Bounds on BeH₆⁸⁺ (line, R = 1.5 bohr) carried over from other molecules

Two electrons move in the continuum around fixed nuclei: H(1), H(2), H(3), Be, H(4), H(5) and H(6) lie on a line in that order, with spacing R, where R = 1.5. In atomic units Ĥ = h₁ + h₂ + 1/r₁₂, with h = −∇²/2 − 1/r_H(1) − 1/r_H(2) − 1/r_H(3) − 4/r_Be − 1/r_H(4) − 1/r_H(5) − 1/r_H(6). Energies omit the nuclear repulsion, 4·1/1.5 + 2·4/1.5 + 3·1/3 + 2·4/3 + 2·1/4.5 + 2·4/4.5 + 3·1/6 + 2·1/7.5 + 1/9 ≈ 14.767. The point group is D∞h, of whose rotations about the z axis only multiples of 45° are used to sort the states. How well do certified results for other charges and sizes bound the energy E of its lowest singlet and triplet, with no new integral?

Bounds are rounded outwards (lower ones down, upper ones up), with L/κ and its weighted sum rounded down and the cost of missing charge up. Percentages come from the printed numbers.

Let another molecule have the certified lower bound L, and fit on some of these centres when enlarged κ times. Scaling gives κT − ΣZ/r + 1/r₁₂ ≥ L/κ with its charges Z, where T is the kinetic energy. Averaging over equivalent placings shares those charges out. From a library of solved molecules of comparable charge and size, a linear program picks some, with weights w that use no more repulsion than Ĥ has (Σw ≤ 1), and leave a share t = 1 − Σwκ ≥ 0 of T. If charges totalling z are missing once w is rounded down, they and tT are bounded like a hydrogenic atom, which costs z²/t for singlets and 5z²/(8t) for triplets. Then E is at least Σ wL/κ less that cost. Each row names a molecule, its charges and the centres that it is put on, and κ is the first two centres' distance here over that in the molecule (rounded up if irrational). The linear program is run with molecules of up to two, six and then seven centres, and a run is left out if it closes under a tenth of the remaining gap to the direct upper bound below.

singlets of diatomics | L | κ | Z at H(1) | Z at H(2) | Z at H(3) | Z at Be | L/κ | w
NeC¹⁴⁺ (10, 6) on Be, H(3) | −105.927 | 1.5/1 = 1.5 | 0 | 0 | 3 | 10 | −70.618 | 0.086
BeLi⁵⁺ (4, 3) on Be, H(3) | −16.063 | 1.5/2.5 = 0.6 | 0 | 0 | 1.5 | 4 | −26.772 | 0.493
BLi⁶⁺ (5, 3) on Be, H(2) | −24.434 | 3/2.5 = 1.2 | 0 | 1.5 | 0 | 5 | −20.362 | 0.094
B₂⁸⁺ (5, 5) on H(1), Be | −29.508 | 4.5/2 = 2.25 | 2.5 | 0 | 0 | 5 | −13.115 | 0.066
NH⁶⁺ (7, 1) on Be, H(2) | −45.582 | 3/2.5 = 1.2 | 0 | 0.5 | 0 | 7 | −37.985 | 0.05
O₂¹⁴⁺ (8, 8) on H(1), H(2) | −76.025 | 1.5/1.25 = 1.2 | 4 | 4 | 0 | 0 | −63.355 | 0.208
weighted sum |  | 0.9957 | 0.997 | 0.998 | 0.9975 | 3.982 | −37.1285 | 0.997

With z = 2·0.003 + 2·0.002 + 2·0.0025 + 0.018 and t = 0.0043, E ≥ −37.1285 − 0.2533 = −37.3818.

singlets of up to four centres | L | κ | Z at H(1) | Z at H(2) | Z at H(3) | Z at Be | L/κ | w
Be₄¹⁴⁺ (4, 4, 4, 4) on H(1), H(2), Be, H(4) | −35.017 | 1.5/0.8 = 1.875 | 2 | 2 | 2 | 4 | −18.676 | 1/9
LiHe₂H⁶⁺ (3, 1, 2, 2) on Be, H(3), H(2), H(1) | −9.972 | 1.5/2 = 0.75 | 1 | 1 | 0.5 | 3 | −13.296 | 7/9
FN¹⁴⁺ (9, 7) on Be, H(3) | −89.577 | 1.5/1 = 1.5 | 0 | 0 | 3.5 | 9 | −59.718 | 1/9
weighted sum |  | 23/24 | 1 | 1 | 1 | 34/9 | −19.0518 | 1

With z = 2/9 and t = 1/24, E ≥ −19.0518 − 1.1852 = −20.2370. From above, the library's best singlet trial function for this shape, that of LiH₆⁷⁺ (1, 1, 1, 3, 1, 1, 1) on H(1), H(2), H(3), Be, H(4), H(5), H(6), with κ = 1, has T ≤ 7.246, 1/r₁₂ ≤ 1.557 and Σ1/r ≥ 0.445 at H(1)/H(6), 0.669 at H(2)/H(5), 1.352 at H(3)/H(4) and 5.350 at Be, so E ≤ 7.246 + (1.557 − 2·0.445 − 2·0.669 − 2·1.352 − 4·5.350) ≤ −17.529.

triplets of diatomics | L | κ | Z at H(1) | Z at H(2) | Z at H(3) | Z at Be | L/κ | w
NeC¹⁴⁺ (10, 6) on Be, H(3) | −83.185 | 1.5/1 = 1.5 | 0 | 0 | 3 | 10 | −55.457 | 1/6
BeLi⁵⁺ (4, 3) on H(1), H(2) | −14.909 | 1.5/2.5 = 0.6 | 2 | 1.5 | 0 | 0 | −24.849 | 0.5
BLi⁶⁺ (5, 3) on Be, H(2) | −19.815 | 3/2.5 = 1.2 | 0 | 1.5 | 0 | 5 | −16.513 | 1/6
FC¹³⁺ (9, 6) on Be, H(3) | −72.637 | 1.5/1 = 1.5 | 0 | 0 | 3 | 9 | −48.425 | 1/6
weighted sum |  | 1 | 1 | 1 | 1 | 4 | −32.4904 | 1

No charge is missing, so E ≥ −32.4904.

triplets of up to four centres | L | κ | Z at H(1) | Z at H(2) | Z at H(3) | Z at Be | L/κ | w
B₃¹³⁺ (5, 5, 5) on H(3), Be, H(4) | −41.816 | 1.5/1 = 1.5 | 0 | 0 | 5 | 5 | −27.878 | 0.057
Be₄¹⁴⁺ (4, 4, 4, 4) on H(1), H(2), Be, H(4) | −35.015 | 1.5/0.8 = 1.875 | 2 | 2 | 2 | 4 | −18.675 | 0.096
LiHe₂H⁶⁺ (3, 1, 2, 2) on Be, H(3), H(2), H(1) | −9.888 | 1.5/2 = 0.75 | 1 | 1 | 0.5 | 3 | −13.184 | 0.807
NeC¹⁴⁺ (10, 6) on Be, H(3) | −83.185 | 1.5/1 = 1.5 | 0 | 0 | 3 | 10 | −55.457 | 0.038
weighted sum |  | 0.92775 | 0.999 | 0.999 | 0.9945 | 3.47 | −16.1287 | 0.998

With z = 2·0.001 + 2·0.001 + 2·0.0055 + 0.53 and t = 0.07225, E ≥ −16.1287 − 2.5695 = −18.6982. From above, the library's best triplet trial function for this shape, that of LiH₆⁷⁺ (1, 1, 1, 3, 1, 1, 1) on H(1), H(2), H(3), Be, H(4), H(5), H(6), with κ = 1, has T ≤ 5.539, 1/r₁₂ ≤ 0.594 and Σ1/r ≥ 0.487 at H(1)/H(6), 0.817 at H(2)/H(5), 1.511 at H(3)/H(4) and 3.601 at Be, so E ≤ 5.539 + (0.594 − 2·0.487 − 2·0.817 − 2·1.511 − 4·3.601) ≤ −13.901.

Solving this system directly shows the losses. In brackets is each bound's distance from the direct upper bound, relative to the ionization energy (the ion's ground energy, from a separate trial function, less this level's upper bound: −10.445 + 18.547 = 8.102 for ¹Σg⁺, −10.445 + 14.489 = 4.044 for ³Σu⁺):

spin | direct enclosure | direct, without electron repulsion | carried lower bounds | carried upper bound
singlet | [−18.54798428, −18.54797748] | −20.960 (30%) | −37.3818 (232%), −20.2370 (21%) | −17.529 (13%)
triplet | [−14.49041, −14.48940] | −15.329 (21%) | −32.4904 (445%), −18.6982 (104%) | −13.901 (15%)